Density-matrix bounds for 1-borylbutadiene (C₄H₇B) as the C1–C2 bond stretches, (6e, 6o)

The model geometry is planar Cs, with these bond lengths in Å: C1–C2 1.33; C2–C3 1.44; C3–C4 1.35; B–C4 1.53; C1–H1 1.08; C1–H2 1.08; C2–H3 1.08; C3–H4 1.08; C4–H5 1.09; B–H6 1.17; B–H7 1.17. Angles: C4–C3–C2 125°, C1–C2–C3 123°, B–C4–C3 124°, H4–C3–C2 116°, H3–C2–C3 116°, H5–C4–C3 116°, H1–C1–C2 121°, H2–C1–C2 122°, H6–B–C4 120°, H7–B–C4 120°. Dihedrals: C4–C3–C2–C1 180°, B–C4–C3–C2 180°, H1–C1–C2–C3 0°, H6–B–C4–C3 0°. From there C1–C2 is set to r = 1.1, 1.33, 1.6, 1.9, 2.3, 2.7 and 3.3 Å, the pieces moving rigidly. At each point H is the Coulomb Hamiltonian of 6 electrons in the 6 natural orbitals of a ¹A′ CASSCF/6-31G solution, with 15 inner orbitals (14 a′, 1 a″) kept full. This finite model is defined by its integrals in double precision, and its lower bounds say nothing about the continuum.

Orbitals at 1.33 Å (Cs labels; main atomic weights):
1 (a′): σ(C2–C3); C3 2p 33%, C2 2s 25%, C2 2p 22%
2 (a′): σ(C1–C2); C2 2p 46%, C1 2p 31%
3 (a″): π(C1–C2); C1 2p 49%, C2 2p 48%
4 (a″): π*(C1–C2); C1 2p 51%, C2 2p 46%
5 (a′): σ*(C1–C2); C2 2s 31%, C1 2p 24%, C1 2s 21%
6 (a′): σ*(C2–C3); C2 2p 39%, C3 2p 27%, C3 2s 17%

E(r) is H's lowest singlet eigenvalue, in millihartree (mEh) from −180.112 hartree. The correlation energy will mean its depth below the restricted Hartree–Fock solution of H that is reached from Φ, the closed-shell determinant of these orbitals with most weight in that state. How do the lower bounds hold up along this path, and do MP2 or coupled cluster fall below them?

Energy bounds are rounded outwards (lower ones down, upper ones up), and MP2, CCSD and CCSD(T) energies towards E. The bounds' gaps, and the percentages that follow, come from the printed numbers.

⟨H⟩ is linear in the one- and two-electron density matrices (the moments), so its minimum under conditions that every state obeys is a lower bound, here certified in interval arithmetic. The minimizing moments are called the optimum. With annihilators a, occupations n = a†a and their total N, ⟨B†B⟩ ≥ 0 for any linear combination B of monomials aa (D), a†a† (Q) or a†a (G). For aaa (T1) or a†aa (T2), the three-electron terms cancel in ⟨B†B + BB†⟩ ≥ 0. The moments are spin-invariant, and obey the sum rules ⟨X(N − 6)⟩ = ⟨XS_z⟩ = 0 for X = 1 or a†a.

Full CI gives the trial state Ψ (¹A′), which is numerically exact, so the gaps below are the lower bounds' own slack.
r | natural occupations | weight of Φ | correlation energy | E ≤
1.1 Å | 1.99 1.99 1.96 0.04 0.01 0.01 | 0.97 | 55.4 | 48.323
1.33 Å | 1.99 1.98 1.93 0.07 0.02 0.01 | 0.95 | 72.3 | −72.356
1.6 Å | 1.99 1.96 1.85 0.15 0.04 0.01 | 0.90 | 97.9 | −37.015
1.9 Å | 1.98 1.92 1.70 0.29 0.08 0.01 | 0.81 | 134 | 42.149
2.3 Å | 1.98 1.78 1.41 0.59 0.22 0.01 | 0.62 | 191 | 122.207
2.7 Å | 1.98 1.53 1.17 0.83 0.47 0.01 | 0.42 | 210 | 159.943
3.3 Å | 1.99 1.22 1.04 0.96 0.78 0.01 | 0.26 | 222 | 175.083

Lower bounds, with each gap as a share of the correlation energy:
r | DQ | DQG | DQG+T1 | DQG+T1+T2
1.1 Å | −89.7 (249%) | 44.83 (6.3%) | 47.770 (1.0%) | 48.269 (0.097%)
1.33 Å | −252.3 (249%) | −76.87 (6.2%) | −73.290 (1.3%) | −72.479 (0.17%)
1.6 Å | −281 (249%) | −43.32 (6.4%) | −38.635 (1.7%) | −37.334 (0.33%)
1.9 Å | −293 (250%) | 33.38 (6.5%) | 39.88 (1.7%) | 41.489 (0.49%)
2.3 Å | −350 (247%) | 113.96 (4.3%) | 120.16 (1.1%) | 121.481 (0.38%)
2.7 Å | −419 (276%) | 152.80 (3.4%) | 158.937 (0.48%) | 159.664 (0.13%)
3.3 Å | −491 (300%) | 171.87 (1.4%) | 174.758 (0.15%) | 175.041 (0.019%)
mean seconds | 0.08 | 0.1 | 0.3 | 1.0

Next is the DQG optimum, uncertified. An eigenvalue is the least value of a condition's mean square over B with coefficients of norm 1 (– if above −10⁻⁵).
r | DQG gap | largest difference from Ψ's occupations | T1 eigenvalue | T2 eigenvalue | gap closed by T1
1.1 Å | 3.493 | 0.0033 | −0.0021 | −0.0033 | 84%
1.33 Å | 4.514 | 0.0066 | −0.0031 | −0.0049 | 79%
1.6 Å | 6.305 | 0.013 | −0.0056 | −0.0096 | 74%
1.9 Å | 8.769 | 0.0075 | −0.011 | −0.018 | 74%
2.3 Å | 8.247 | 0.016 | −0.019 | −0.032 | 75%
2.7 Å | 7.143 | 0.038 | −0.043 | −0.072 | 86%
3.3 Å | 3.213 | 0.051 | −0.059 | −0.099 | 90%

At 1.33 Å, Ψ has the leading weights |222000⟩ 0.948, |220200⟩ 0.030, |211110⟩ 0.0070 (digits are occupations of that point's natural orbitals, in order). The DQG optimum violates T2, for example on orbitals 1 [σ(C2–C3)], 2 [σ(C1–C2)], 4 [π*(C1–C2)], 5 [σ*(C1–C2)] and 6 [σ*(C2–C3)]. Take B₁ = a†₄↓a₆↑a₁↑ and B₂ = a†₄↓a₅↑a₂↑ (braces are anticommutators).
rounded mean of | Ψ | DQG
{B₁†, B₁} = n₁↑(1−n₄↓)n₆↑ + (1−n₁↑)n₄↓(1−n₆↑) = n₄↓ − n₁↑n₄↓ + n₁↑n₆↑ − n₄↓n₆↑ | 0.0029 | 0.0038
{B₂†, B₂} = n₂↑(1−n₄↓)n₅↑ + (1−n₂↑)n₄↓(1−n₅↑) | 0.0022 | 0.0000
{B₁†, B₂} = [(1−n₄↓) + n₄↓]a†₁↑a†₆↑a₅↑a₂↑ = a†₁↑a†₆↑a₅↑a₂↑ | −0.0021 | −0.0021
In the last column B₂ has a mean square of about zero, which by Cauchy–Schwarz leaves no room for such a cross term. For B = B₁ + 2B₂, ⟨B†B + BB†⟩ = 0.0038 + 4×0.0000 − 4×0.0021 = −0.0046, against 0.0033 in Ψ. Alone, this 2×2 block gives E ≥ −76.82, closing 1.1% of the gap.

That optimum also violates T1, for example on orbitals 1 [σ(C2–C3)], 3 [π(C1–C2)] and 4 [π*(C1–C2)]. Take B₁ = a₃↑a₁↓a₁↑ and B₂ = a₄↓a₄↑a₃↑.
rounded mean of | Ψ | DQG
{B₁†, B₁} = n₁↑n₁↓n₃↑ + (1−n₁↑)(1−n₁↓)(1−n₃↑) = 1 − n₁↑ − n₁↓ − n₃↑ + n₁↑n₁↓ + n₁↑n₃↑ + n₁↓n₃↑ | 0.9557 | 0.9563
{B₂†, B₂} = n₃↑n₄↑n₄↓ + (1−n₃↑)(1−n₄↑)(1−n₄↓) | 0.0004 | −0.0001
{B₁†, B₂} = [n₃↑ + (1−n₃↑)]a†₁↑a†₁↓a₄↓a₄↑ = a†₁↑a†₁↓a₄↓a₄↑ | −0.0120 | −0.0292
The last column's −0.0001 for B₂ is already impossible, and the cross term makes it worse. For B = B₁ + 20B₂, ⟨B†B + BB†⟩ = 0.9563 − 400×0.0001 − 40×0.0292 = −0.2517, against 0.6357 in Ψ. Alone, this 2×2 block gives E ≥ −76.83, closing 0.9% of the gap.

At 1.9 Å, where the DQG gap is largest in mEh, Ψ has the leading weights |222000⟩ 0.814, |220200⟩ 0.124, |211110⟩ 0.028. The DQG optimum violates T1, for example on orbitals 2 [σ(C1–C2)], 3 [π(C1–C2)], 4 [π*(C1–C2)] and 5 [σ*(C1–C2)]. Take B₁ = a₅↑a₂↓a₂↑ and B₂ = a₄↓a₃↑a₂↑.
rounded mean of | Ψ | DQG
{B₁†, B₁} = n₂↑n₂↓n₅↑ + (1−n₂↑)(1−n₂↓)(1−n₅↑) = 1 − n₂↑ − n₂↓ − n₅↑ + n₂↑n₂↓ + n₂↑n₅↑ + n₂↓n₅↑ | 0.001 | 0.000
{B₂†, B₂} = n₂↑n₃↑n₄↓ + (1−n₂↑)(1−n₃↑)(1−n₄↓) | 0.002 | −0.001
{B₁†, B₂} = [n₂↑ + (1−n₂↑)]a†₂↓a†₅↑a₄↓a₃↑ = a†₂↓a†₅↑a₄↓a₃↑ | 0.001 | 0.004
The last column's −0.001 for B₂ is already impossible, and the cross term makes it worse. For B = B₁ − B₂, ⟨B†B + BB†⟩ = 0.000 − 0.001 − 2×0.004 = −0.009, against 0.001 in Ψ. Alone, this 2×2 block gives E ≥ 33.87, closing 5.6% of the gap.

That optimum also violates T2, for example on orbitals 3 [π(C1–C2)], 4 [π*(C1–C2)] and 5 [σ*(C1–C2)]. Take B₁ = a†₅↑a₄↑a₃↑ and B₂ = a†₅↓a₄↑a₃↓.
rounded mean of | Ψ | DQG
{B₁†, B₁} = n₃↑n₄↑(1−n₅↑) + (1−n₃↑)(1−n₄↑)n₅↑ = n₅↑ + n₃↑n₄↑ − n₃↑n₅↑ − n₄↑n₅↑ | 0.0112 | 0.0060
{B₂†, B₂} = n₃↓n₄↑(1−n₅↓) + (1−n₃↓)(1−n₄↑)n₅↓ | 0.0024 | −0.0012
{B₁†, B₂} = −[n₄↑ + (1−n₄↑)]a†₃↑a†₅↓a₅↑a₃↓ = −a†₃↑a†₅↓a₅↑a₃↓ | −0.0030 | −0.0054
The last column's −0.0012 for B₂ is already impossible, and the cross term makes it worse. For B = B₁ + B₂, ⟨B†B + BB†⟩ = 0.0060 − 0.0012 − 2×0.0054 = −0.0060, against 0.0076 in Ψ. Alone, this 2×2 block gives E ≥ 33.75, closing 4.2% of the gap.

At 3.3 Å, Ψ has the leading weights |222000⟩ 0.262, |220200⟩ 0.230, |211110⟩ 0.227. The DQG optimum violates T1, for example on orbitals 2 [σ(C1–C2)], 3 [π(C1–C2)], 4 [π*(C1–C2)] and 5 [σ*(C1–C2)]. Take B₁ = a₅↑a₃↓a₃↑ and B₂ = a₄↑a₃↑a₂↓.
rounded mean of | Ψ | DQG
{B₁†, B₁} = n₃↑n₃↓n₅↑ + (1−n₃↑)(1−n₃↓)(1−n₅↑) = 1 − n₃↑ − n₃↓ − n₅↑ + n₃↑n₃↓ + n₃↑n₅↑ + n₃↓n₅↑ | 0.376 | 0.474
{B₂†, B₂} = n₂↓n₃↑n₄↑ + (1−n₂↓)(1−n₃↑)(1−n₄↑) | 0.152 | 0.018
{B₁†, B₂} = −[n₃↑ + (1−n₃↑)]a†₃↓a†₅↑a₄↑a₂↓ = −a†₃↓a†₅↑a₄↑a₂↓ | −0.237 | −0.168
In the last column the cross term's size exceeds the Cauchy–Schwarz limit √(0.474×0.018) = 0.092. For B = B₁ + 2B₂, ⟨B†B + BB†⟩ = 0.474 + 4×0.018 − 4×0.168 = −0.126, against 0.036 in Ψ. Alone, this 2×2 block, the better of two tried, gives E ≥ 172.19, closing 10% of the gap.

MP2, CCSD (iterated from the CISD amplitudes) and CCSD(T) are floating-point values for the same H, on the restricted Hartree–Fock solution that Φ relaxes to. A value below a lower bound is marked with the first rung that shows it. A – means that the method was not run, the reference being too poor, or did not converge. Unmarked values lie above E.
r | HOMO–LUMO gap (hartree) | MP2 | CCSD | CCSD(T)
1.1 Å | 0.86 | 60.8 | 48.440 | 48.388
1.33 Å | 0.64 | −55.7 | −72.08 | −72.160
1.6 Å | 0.47 | −14.8 | −36.20 | −36.32
1.9 Å | 0.36 | 71.0 | 44.2 | 43.91
2.3 Å | 0.28 | 226.3 | 130.8 | 79.8 < DQG
2.7 Å | 0.30 | 349.2 | – | –
3.3 Å | 0.32 | 381.2 | – | –
CCSD(T) is below this H's exact energy at 2.3 Å, by at least 121.481 − 79.8 = 41.681 mEh (22% of the correlation energy).

One point's lower bound and another's upper bound enclose E(3.3 Å) − E(1.33 Å), which the trial energies put at 247.439.
conditions | at least | at most | width over that
DQG | 171.87 − (−72.356) = 244.226 | 175.083 − (−76.87) = 251.953 | 3.1%
DQG+T1 | 174.758 − (−72.356) = 247.114 | 175.083 − (−73.290) = 248.373 | 0.51%
DQG+T1+T2 | 175.041 − (−72.356) = 247.397 | 175.083 − (−72.479) = 247.562 | 0.067%
DQG proves that 1.33 Å is the lowest of these points in this orbital space, whereas DQ cannot rule out 1.1 Å, 1.6 Å, 1.9 Å, 2.3 Å, 2.7 Å or 3.3 Å.